A relativistic kinetic energy with a linear potential on the line

(a) A particle on the line has H = √(p² + M²) + V with M = 1/2 and V = |x|/4 (ħ = c = 1). Enclose its lowest energy E₀.
(b) As in (a), with V = 4|x|.
(c) As in (a), with V = 9|x|.

Bounds are rounded outwards (lower ones down, upper ones up). Gaps and percentages come from the rounded numbers as printed.

(a) As e^(−t|p|) preserves positivity, Barta's |p| ≥ (|p|φ)/φ holds for φ > 0. On the Poisson kernel b(b² + x²)^(−1), |p| acts as −∂/∂b. Take x > 0, since all terms are even. By Cauchy–Schwarz, √(p² + M²) ≥ k|p| + M√(1 − k²) for 0 ≤ k ≤ 1.

φ = (361/144 + x²)^(−1) gives |p| ≥ (19/12 − 12x²/19)/(361/144 + x²). With k = 3/5 and U = V + (3/5)((19/12 − 12x²/19)/(361/144 + x²)),
  (144x² + 361)(U − 36/95) = 36x³ − 10368x²/95 + 361x/4 = 36x(x − 19/12)² + 462x²/95 ≥ 0
so E₀ ≥ 36/95 + 2/5 = 74/95 > 0.778.

Upper bound. The state ψ = e^(−a²x²/2) has ⟨H⟩ ≤ √(a²/2 + 1/4) + 1/(4√π·a), by concavity of the root. That is least near a = 0.565, and a = 3/5 gives E₀ ≤ √43/10 + 5/(12√π) < 0.891.

So 0.778 ≤ E₀ ≤ 0.891, a gap of 31% of the height above M + min V (0.366). Numerically (uncertified) E₀ ≈ 0.8657. On the same scale the lower bound misses it by 24%, and the upper by 6.9%.

(b) φ = (144/625 + x²)^(−1) gives |p| ≥ (12/25 − 25x²/12)/(144/625 + x²). With k = 12/13 and U = V + (12/13)((12/25 − 25x²/12)/(144/625 + x²)),
  (625x² + 144)(U − 23/12) = 2500x³ − 374375x²/156 + 576x + 12/13 = 2500x(x − 599/1248)² + 29951x/389376 + 12/13 ≥ 0
so E₀ ≥ 23/12 + 5/26 = 329/156 > 2.10.

Upper bound. The state ψ = e^(−a²x²/2) has ⟨H⟩ ≤ √(a²/2 + 1/4) + 4/(√π·a), by concavity of the root. That is least near a = 1.85, and a = 2 gives E₀ ≤ 3/2 + 2/√π < 2.63.

So 2.10 ≤ E₀ ≤ 2.63, a gap of 28% of the height above M + min V (1.88). Numerically (uncertified) E₀ ≈ 2.380. On the same scale the lower bound misses it by 15%, and the upper by 13%.

(c) φ = (169/1600 + x²)^(−1) gives |p| ≥ (13/40 − 40x²/13)/(169/1600 + x²). With k = 24/25 and U = V + (24/25)((13/40 − 40x²/13)/(169/1600 + x²)),
  (1600x² + 169)(U − 29/10) = 14400x³ − 121760x²/13 + 1521x + 91/10 = 14400x(x − 1/3)² + (31205/182)(x − 91/395)² + 11355x²/182 ≥ 0
so E₀ ≥ 29/10 + 7/50 = 76/25 = 3.04.

Upper bound. The state ψ = e^(−a²x²/2) has ⟨H⟩ ≤ √(a²/2 + 1/4) + 9/(√π·a), by concavity of the root. That is least near a = 2.72, and a = 3 gives E₀ ≤ √19/2 + 3/√π < 3.88.

So 3.04 ≤ E₀ ≤ 3.88, a gap of 28% of the height above M + min V (2.95). Numerically (uncertified) E₀ ≈ 3.448. On the same scale the lower bound misses it by 14%, and the upper by 15%.